Temple's bound for an excited level of Li₂H₂⁷⁺ as a disphenoid

Nuclei 1,2 (charge 1) are at height z = 1.5, 1.25 from the z axis, at azimuths 0° and 180°; nuclei 3,4 (charge 3) are at height z = −1.5, 1.25 from the z axis, at azimuths 90° and 270°. They are held fixed. An electron in ℝ³, at distances r₁, …, r₄ from them, has H = −½Δ − 1/r₁ − 1/r₂ − 3/r₃ − 3/r₄ in atomic units. We enclose the lowest level E that transforms like y under C₂v, about the centroid, from a trial function's mean ⟨H⟩ and variance σ².

Bounds are rounded outwards (lower ones down, upper ones up), and gaps come from the printed numbers. Each basis's ⟨H⟩ and Eckart's numerator are rounded up, and ρ and Eckart's denominator down.

The point group C₂v makes the sites within {1,2} and {3,4} equivalent. The distances, which the sums use unrounded, are
site | to 1 | to 2 | to 3 | to 4 | others' charge/distance, summed
1 | 0 | 2.5 | 3.48 | 3.48 | 2.12
3 | 3.48 | 3.48 | 0 | 2.5 | 1.77

All trial functions below have E's symmetry. If ρ is at most the next level of that symmetry, then ⟨(H−E)(H−ρ)⟩ ≥ 0, so E ≥ ⟨H⟩ − σ²/(ρ − ⟨H⟩) once ⟨H⟩ < ρ. Birman–Schwinger with N Sturmian shells on each of the 4 sites and a bounded tail certifies these floors under the first three such levels:
N | lowest | second | third | time
2 | −10.9 | −5.02 | −5.00 | 10 ms
4 | −8.01 | −3.18 | −3.12 | 9 ms
6 | −7.00 | −2.83 | −2.66 | 20 ms
8 | −6.62 | −2.73 | −2.53 | 60 ms
12 | −6.39 | −2.68 | −2.47 | 0.4 s
16 | −6.318 | −2.667 | −2.443 | 3.1 s
So take ρ = −2.67.

As a first trial function u, add up
2e^(−0.8rᵢ²) + 10e^(−4rᵢ²) + 8e^(−25rᵢ²) for i = 3, and its negative for i = 4.
With T = −½Δ and V = T − H, normalized u has ⟨T⟩ = 4.80, ⟨V⟩ = 10.98, ‖Tu‖² = 79.2, 2⟨Tu,Vu⟩ = 215.7 and ⟨V²⟩ = 195.7. So ⟨H⟩ is in [−6.19, −6.18] and σ² = ‖Hu‖² − ⟨H⟩² ≈ 79.2 − 215.7 + 195.7 − 38.3, from unrounded integrals, is at most 21.0, which gives E ≥ −6.19 − 21.0/3.51 ≥ −12.2.

Now give each site Gaussians with exponents 0.08×2.5ʲ, j = 0–32 for s, 0–16 for p, 0–7 for d and 2–5 for f, and keep their combinations of that symmetry; the interval integrals take 2.6 s. Temple uses the Ritz vector, and Lehmann's bound is Temple's maximized over the basis, which grows in j or in angular momentum, whichever gives the smaller σ². The split is the percentage of σ² within 0.04 of a site, from 0.04 to 0.4, and beyond 0.4 (uncertified).
basis | size | ⟨H⟩ | σ² ≤ | split | Temple | Lehmann | its gap/(−E)
s, j≤4 | 5 | −5.802 | 20.7 | 38/54/8 | −12.42 | −7.78 | 32%
s, j≤7 | 8 | −6.236 | 15.6 | 87/13/<1 | −10.62 | −7.58 | 21%
s, j≤11 | 12 | −6.249 | 3.15 | 98/1/1 | −7.13 | −6.82 | 9.1%
s, j≤16 | 17 | −6.2498 | 0.352 | 93/1/6 | −6.349 | −6.340 | 1.4%
s, j≤21 | 22 | −6.2498 | 0.0580 | 57/6/37 | −6.267 | −6.266 | 0.26%
s, j≤26 | 27 | −6.24986 | 0.0282 | 12/11/77 | −6.2578 | −6.2573 | 0.12%
sp, j≤26 | 78 | −6.25474 | 0.00426 | 80/1/19 | −6.2560 | −6.2560 | 0.020%
sp, j≤32 | 84 | −6.254748 | 0.00110 | 20/5/75 | −6.25506 | −6.25505 | 0.0048%
spd, j≤32 | 124 | −6.254825 | 0.000489 | 47/8/45 | −6.25497 | −6.25496 | 0.0022%
spdf, j≤32 | 152 | −6.254827 | 0.000458 | 50/8/42 | −6.25496 | −6.25495 | 0.0020%
In the last row Temple's bound is 0.000458/3.58 ≈ 0.00013 under ⟨H⟩, and beats the Sturmian floor −6.318.

Raising the top exponent from 1907 to 186265 divides σ² by 8.9 and lifts Temple's bound by 0.78, while the unrounded ⟨H⟩ moves by 6×10⁻⁵. In the row s, j≤4, Lehmann's vector cuts Temple's error, measured from −6.254827, 4.0-fold although only 32% of it is the wanted state; 13% is the last row's second Ritz state, at −2.66.

Leaving out some of the 152 functions moves the two unrounded bounds as follows:
left out | ⟨H⟩ rises by | Lehmann falls by
j>11 | 6.2×10⁻⁵ | 0.24
exponents up to 0.2 | 8.8×10⁻⁷ | 9.1×10⁻⁷
p | 0.0035 | 0.0014
d | 6.5×10⁻⁵ | 9.4×10⁻⁵
f | 2.1×10⁻⁶ | 4.6×10⁻⁶
those on {1,2} | 2.0×10⁻⁷ | 6.2×10⁻⁷
those on {3,4} | 3.6 | no bound is left

With ρ = −5.02 from N = 2, Temple's last gap would be 0.00037 in place of 0.00013. Lehmann's method with two levels under ρ = −2.45 gives E ≥ −6.25495, no gain. Its floor for the second level of this symmetry, with the second Ritz value, puts that level in [−2.6607, −2.6587], which is [3.5941, 3.5963] above E. By Eckart's inequality, at most (⟨H⟩ − E)/(ρ − E) ≤ 0.00013/3.58 ≤ 3.7×10⁻⁵ of the last Ritz vector's squared norm lies outside the true state. Altogether −6.25495 ≤ E ≤ −6.254827.